Density-matrix conditions for a seven-site piece of the triangular lattice in the Hubbard model

The sites, with one orbital each, lie on a triangular grid:

 1   2   3   4
   5   6
         7

The nine nearest-neighbour bonds are 1–2–3–4, 5–6–7, 1–5, 2–5, 2–6 and 3–6. The Hamiltonian is H = −t Σ hᵢⱼ + U Σ nᵢ↑nᵢ↓, where hᵢⱼ = Σσ (c†ᵢσ cⱼσ + h.c.) hops along a bond. Here t = 1 and U = 4, so energies are in units of t.

We bound E₀, the lowest energy of this finite lattice model with nine electrons and any spin, by minimizing ⟨H⟩ under conditions that every two-electron density matrix obeys. The dual solutions are verified in interval arithmetic.

Bounds are rounded outwards (lower ones down, upper ones up). Gaps, gains and their percentages come from the printed numbers.

The one-electron levels are −3.057, −1.066, −0.618, 0.404, 0.786, 1.618 and 1.933, so nine free electrons leave an open shell, with one in the orbital at 0.786. The best determinant found gives E₀ ≤ 3.153 and a Lanczos vector of spin 1/2 over 735 determinants gives E₀ ≤ 2.422, a correlation energy of 0.731.

Averaged over spin rotations, the one- and two-electron density matrices have 665 distinct entries, which fix ⟨H⟩ and are tied by ⟨Σnᵢ⟩ = 9 and ⟨c†c(Σnᵢ − 9)⟩ = 0. Condition D asks for ⟨A†A⟩ ≥ 0 for every combination A of products cc, which gives blocks of 28 singlet and 21 triplet pairs. Alone, it lets all 36 electron pairs take the ground state of two electrons with the one-body terms divided by 8. That energy is at least −0.6161 for a singlet and −0.5154 for a triplet, so E₀ ≥ 36×(−0.6161) = −22.1796. This puts 7.76 electrons in one orbital.

Q does the same for c†c†, and G for c†c less a constant, with 49 charge and 49 spin operators. T1 and T2 ask for ⟨A†A + AA†⟩ ≥ 0 with A made of ccc or of c†cc, in which three-electron terms cancel; T2 has 343 spin-½ and 147 spin-3/2 operators.

conditions | largest block | seconds | E₀ ≥ | gap/correlation energy
DQ | 28 | 0.3 | 1.494 | 127%
DG | 49 | 0.4 | 1.141 | 175%
DQG | 49 | 0.5 | 2.123 | 41%
DQG + T1 | 112 | 1.0 | 2.229 | 26%
DQG + T2 terms within a bond | 61 | 0.5 | 2.127 | 40%
DQG + T2 terms on any two sites | 133 | 1 | 2.169 | 35%
DQG + T1 + T2 | 343 | 12 | 2.335 | 12%
DQG at Sᶻ = ½, without the spin average | 97 | 5.5 | 2.217 | 28%

The optima found violate the missing conditions by these lowest eigenvalues, for A with a unit vector of coefficients over distinct products of spin orbitals.

optimum | Q (singlet, triplet) | G (charge, spin) | T1 (spin ½, 3/2) | T2 (spin ½, 3/2)
D | −3.2, −3.2 | −6.5, −27 | −3.3, −3.3 | −27, −27
DQ | imposed | −0.14, −0.24 | −0.092, −0.066 | −0.27, −0.28
DG | −0.19, −0.043 | imposed | −0.14, −0.025 | −0.21, −0.092
DQG | imposed | imposed | −0.047, −0.015 | −0.067, −0.040
DQG + T1 | imposed | imposed | imposed | −0.024, −0.026

A most violated T2 operator at the DQG optimum has 0.2%, 67.5% and 32.3% of its weight on one, two and three sites. Of the 0.212 that T1 and T2 gain together, T1 alone brings 50% and T2 within bonds 2%. Taking one block out of DQG lowers its unrounded bound by 0.798 for Q's singlets, 0.198 for G's spin block, 0.047 for D's singlets, 0.027 for Q's triplets and 0.027 for G's charge block, and by under 0.001 for D's triplets. Some of the uncertified optimal moments compare with the trial state's as follows.

moment | DQ | DQG | all five | trial state
⟨n₁⟩ | 1.300 | 1.311 | 1.325 | 1.338
⟨n₂⟩ | 1.222 | 1.216 | 1.224 | 1.237
⟨n₃⟩ | 1.238 | 1.262 | 1.270 | 1.273
⟨n₄⟩ | 1.400 | 1.383 | 1.401 | 1.416
⟨n₅⟩ | 1.250 | 1.256 | 1.266 | 1.270
⟨n₁↑n₁↓⟩ | 0.307 | 0.326 | 0.346 | 0.362
⟨n₂↑n₂↓⟩ | 0.246 | 0.258 | 0.271 | 0.286
⟨n₃↑n₃↓⟩ | 0.263 | 0.313 | 0.328 | 0.336
⟨n₄↑n₄↓⟩ | 0.403 | 0.393 | 0.415 | 0.431
⟨n₅↑n₅↓⟩ | 0.261 | 0.275 | 0.293 | 0.299
⟨h₁₂⟩ | 0.760 | 0.762 | 0.716 | 0.673
⟨h₁₅⟩ | 0.850 | 0.779 | 0.800 | 0.847
⟨h₂₃⟩ | 0.899 | 0.827 | 0.808 | 0.796
⟨h₂₅⟩ | 0.305 | 0.359 | 0.348 | 0.336
⟨h₂₆⟩ | 0.509 | 0.466 | 0.517 | 0.558
⟨S₁·S₂⟩ | −0.134 | −0.093 | −0.069 | −0.038
⟨S₁·S₅⟩ | −0.149 | −0.071 | −0.064 | −0.061
⟨S₂·S₃⟩ | −0.218 | −0.145 | −0.126 | −0.119
⟨S₂·S₅⟩ | 0.019 | 0.025 | 0.032 | 0.046
natural occupation 4 | 1.866 | 1.708 | 1.728 | 1.790
natural occupation 5 | 1.138 | 1.154 | 1.099 | 1.028
natural occupation 6 | 0.134 | 0.242 | 0.258 | 0.250

As U varies, the first three rungs give these lower bounds.

U | best determinant | trial spin | E₀ ≤ | DQ | DG | DQG | last gap/correlation energy
−4 | −20.561 | 1/2 | −21.117 | −49.434 | −22.414 | −22.191 | 193%
1 | −4.967 | 1/2 | −5.039 | −5.202 | −5.139 | −5.074 | 49%
2 | −2.106 | 1/2 | −2.394 | −2.842 | −2.781 | −2.508 | 40%
4 | 3.153 | 1/2 | 2.422 | 1.494 | 1.141 | 2.123 | 41%
8 | 11.714 | 1/2 | 11.119 | 9.732 | 7.632 | 10.576 | 91%
16 | 27.849 | 1/2 | 27.530 | 25.872 | 18.998 | 26.816 | 224%